Relaxation rate of a birth–death process with saturable gain

A count n = 0, 1, 2, … rises by one at rate b(n) = 6(n + 1)/(n + 2) (saturable gain) and falls by one at rate d(n) = 0.5 min(n, 1) + 3 max(n − 1, 0) (service + impatience). Bound the generator's gap Δ, with no cut-off on n.

Bounds are rounded outwards (lower ones down, upper ones up), and the constant B in Hardy's inequality is rounded up. Percentages come from the printed bounds.

For any observable f, the differences f(n+1) − f(n) decay under a tridiagonal matrix whose row n is −d(n), a(n) = b(n) + d(n+1), −b(n+1). Constants drop out, so its lowest level is Δ. A positive trial vector with successive ratios v(n) gives Chen's Barta-type bound Δ ≥ inf κ(n), κ = a(n) − d(n)/v(n−1) − b(n+1)v(n).
With v = 1, κ = (3n² + 15n + 12)/[(n + 2)(n + 3)] for n ≥ 1, and runs −0.5, 2.5, 2.7, 2.8, 20/7, 81/28, …. Its least value is at n = 0, and gives no bound.

From π(n+1)/π(n) = b(n)/d(n+1), the equilibrium π runs 0.045, 0.268, 0.306, 0.212, 0.107, 0.043, 0.014, 0.0040, …, with median 2. Hardy's inequality gives Δ ≥ 1/(4B), where B is the largest product of a tail's probability and the resistance Σ1/(πb) between it and the median. From the unrounded π, the largest on each side are 0.044644 × 8.3999 for n ≤ 0 and 0.16943 × 1.7089 for n ≥ 4. So Δ ≥ 1/(4 × 0.376) ≥ 0.664.

To force κ ≥ x, take p(n) = b(n+1)v(n) from the pivots p(n) = a(n) − x − b(n)d(n)/p(n−1):
n | b | d | a | p at x = 2.3, rounded down | at 2.31, up
0 | 3 | 0 | 3.5 | 1.2 | 1.19
1 | 4 | 0.5 | 7.5 | 3.533 | 3.51
2 | 4.5 | 3.5 | 11 | 4.242 | 4.203
3 | 4.8 | 6.5 | 14.3 | 4.644 | 4.567
4 | 5 | 9.5 | 17.5 | 4.971 | 4.79
5 | 36/7 | 12.5 | 289/14 | 5.41 | 4.913
6 | 5.25 | 15.5 | 23.75 | – | 4.877
7 | 16/3 | 18.5 | 161/6 | – | 4.293
8 | 5.4 | 21.5 | 29.9 | – | 0.546
9 | 60/11 | 24.5 | 725/22 | – | −214.1
As p(5) ≥ b(6), continue with v = 1. Then κ(6 + j) − 2.3 ≥ (7j² + 119j + 444)/[10(j + 8)(j + 9)] ≥ 0, so Δ ≥ 2.3. The pivot −214.1 shows that a finite block has a level at or below 2.31, so Δ ≤ 2.31.

The same two tests, with x optimized:
pivots kept | tail v | Δ ≥ | Δ ≤ | width over the best upper bound | seconds
2 | 1 | 1.81 | 3.06 | 54% | 0.07
3 | 1 | 2.14 | 2.79 | 28% | 0.09
5 | 1 | 2.290 | 2.45 | 6.9% | 0.08
7 | 1 | 2.3072 | 2.328 | 0.90% | 0.07
9 | 1 | 2.30841 | 2.3099 | 0.065% | 0.08
10 | 1 | 2.30846 | 2.30877 | 0.013% | 0.08
12 | 1 | 2.30847 | 2.30849 | <0.001% | 0.07

So 2.30847 ≤ Δ ≤ 2.30849, a width of under 0.001% of the upper bound. Hardy reaches 29% of that bound. The test function n has ⟨b⟩/Var n ≈ 4.46/1.77, about 1.09 times that bound (uncertified).